E⊗e Jahn–Teller model with spin–orbit splitting and split frequencies: which of two sectors lies lower

A doublet (σz = ±1, σ₊ = σ₋† = |↑⟩⟨↓|) couples to the two circular components a and b of an untruncated vibration. In units of a's quantum,
H = a†a + 0.5b†b + 0.25σz + 0.2(aσ₊ + a†σ₋) + 0.2(b†σ₊ + bσ₋).
E₁ is the lowest energy among the states that H connects to |0,0,↓⟩ (no quanta in a, none in b), and E₂ the same for |0,0,↑⟩. Enclose E₂ − E₁.

Bounds, which may include a small safety margin, are rounded outwards (lower ones down, upper ones up), and pivots are rounded down. Gaps come from the printed numbers.

First sector. aσ₊ annihilates |0,0,↓⟩, and b†σ₊ and a†σ₋ alternately generate |0,0,↓⟩, |0,1,↑⟩, |1,1,↓⟩, |1,2,↑⟩, |2,2,↓⟩, …. In this chain d(n) = ⟨n|H|n⟩ and β(n) = ⟨n−1|H|n⟩², counting sites from 0.
|j,j,↓⟩: d(2j) = j + 0.5j − 0.25 = 1.5j − 0.25, β(2j) = 0.04j.
|j,j+1,↑⟩: d(2j+1) = j + 0.5(j+1) + 0.25 = 1.5j + 0.75, β(2j+1) = 0.04(j+1).
Thus d = −0.25, 0.75, 1.25, 2.25, 2.75, 3.75, 4.25, 5.25, … and β = 0, 0.04, 0.04, 0.08, 0.08, 0.12, 0.12, 0.16, ….

Second sector. bσ₋ annihilates |0,0,↑⟩, and a†σ₋ and b†σ₊ alternately generate |0,0,↑⟩, |1,0,↓⟩, |1,1,↑⟩, |2,1,↓⟩, |2,2,↑⟩, ….
|j,j,↑⟩: d(2j) = j + 0.5j + 0.25 = 1.5j + 0.25, β(2j) = 0.04j.
|j+1,j,↓⟩: d(2j+1) = (j+1) + 0.5j − 0.25 = 1.5j + 0.75, β(2j+1) = 0.04(j+1).
Thus d = 0.25, 0.75, 1.75, 2.25, 3.25, 3.75, 4.75, 5.25, … and β = 0, 0.04, 0.04, 0.08, 0.08, 0.12, 0.12, 0.16, ….

In the first sector, ψ = (10, −2) has Σψ² = 104 and Σdψ² = −25 + 3 = −22, and the links subtract 2(20√0.04) ≥ 8, so ⟨H⟩ ≤ (−22 − 8)/104 ≤ −0.288. For any weight q > 0, a link can lower the energy by at most qψ(n)² + (β/q)ψ(n−1)², by a completed square. So H ≥ diag R, with R(n) = d(n) − q(n) − β(n+1)/q(n+1) and q(0) = 0. In the second sector, q(2j) = j and q(2j+1) = j+1 give
R(2j) = 1.5j + 0.25 − j − 0.04 = 0.5j + 0.21,
R(2j+1) = 1.5j + 0.75 − (j+1) − 0.04 = 0.5j − 0.29.
Beyond site 3, R(n) ≥ R(5) = 0.71 ≥ x = 0.175, so there the pivots of H − x, eliminated inwards by p(n) = d(n) − x − β(n+1)/p(n+1), are at least q(n). From q(4) = 2, rounding down:
p(3): 2.075 − 0.08/2 → 2.035
p(2): 1.575 − 0.08/2.035 → 1.535
p(1): 0.575 − 0.04/1.535 → 0.548
p(0): 0.075 − 0.04/0.548 → 0.002
All are positive, so E₂ ≥ 0.175 > −0.288 ≥ E₁.

Conversely, for E₂, ψ = (20, −7, 1) has Σψ² = 450 and Σdψ² = 100 + 36.75 + 1.75 = 138.5, and the links subtract 2(140√0.04 + 7√0.04) ≥ 58.8, so ⟨H⟩ ≤ (138.5 − 58.8)/450 ≤ 0.178. For E₁, q(2j) = j and q(2j+1) = j+1 give
R(2j) = 1.5j − 0.25 − j − 0.04 = 0.5j − 0.29,
R(2j+1) = 1.5j + 0.75 − (j+1) − 0.04 = 0.5j − 0.29.
Beyond site 3, R(n) ≥ R(4) = 0.71 ≥ x = −0.291, and from q(4) = 2:
p(3): 2.541 − 0.08/2 → 2.501
p(2): 1.541 − 0.08/2.501 → 1.509
p(1): 1.041 − 0.04/1.509 → 1.014
p(0): 0.041 − 0.04/1.014 → 0.001
Hence 0.463 ≤ E₂ − E₁ ≤ 0.178 + 0.291 = 0.469.

With more digits, and the two gaps' sum relative to the splitting of about 0.466:
last site kept | E₁ | E₂ | both gaps/splitting | decided | time
1 | [−0.2901, −0.2885] | [0.1752, 0.1799] | 0.014 | yes | 7 ms
2 | [−0.289494, −0.289467] | [0.176878, 0.176957] | 2.3e-4 | yes | 5 ms
3 | [−0.28948847, −0.28948812] | [0.1768793, 0.1768809] | 4.2e-6 | yes | 6 ms
So 0.4663674 ≤ E₂ − E₁ ≤ 0.4663694 from the last row, against 0.5 without the coupling. The last row's upper states have ⟨a†a⟩ ≈ 6.68e-4, ⟨b†b⟩ ≈ 0.0382 and ⟨σz⟩ ≈ −0.925, against ⟨a†a⟩ ≈ 0.120, ⟨b†b⟩ ≈ 0.00204 and ⟨σz⟩ ≈ 0.765 (uncertified).

With the couplings scaled by λ:
λ | E₂ − E₁
0.25 | [0.497, 0.498]
0.5 | [0.490, 0.491]
0.75 | [0.479, 0.480]
1 | [0.466, 0.467]
1.25 | [0.451, 0.452]
1.5 | [0.436, 0.437]
2 | [0.405, 0.406]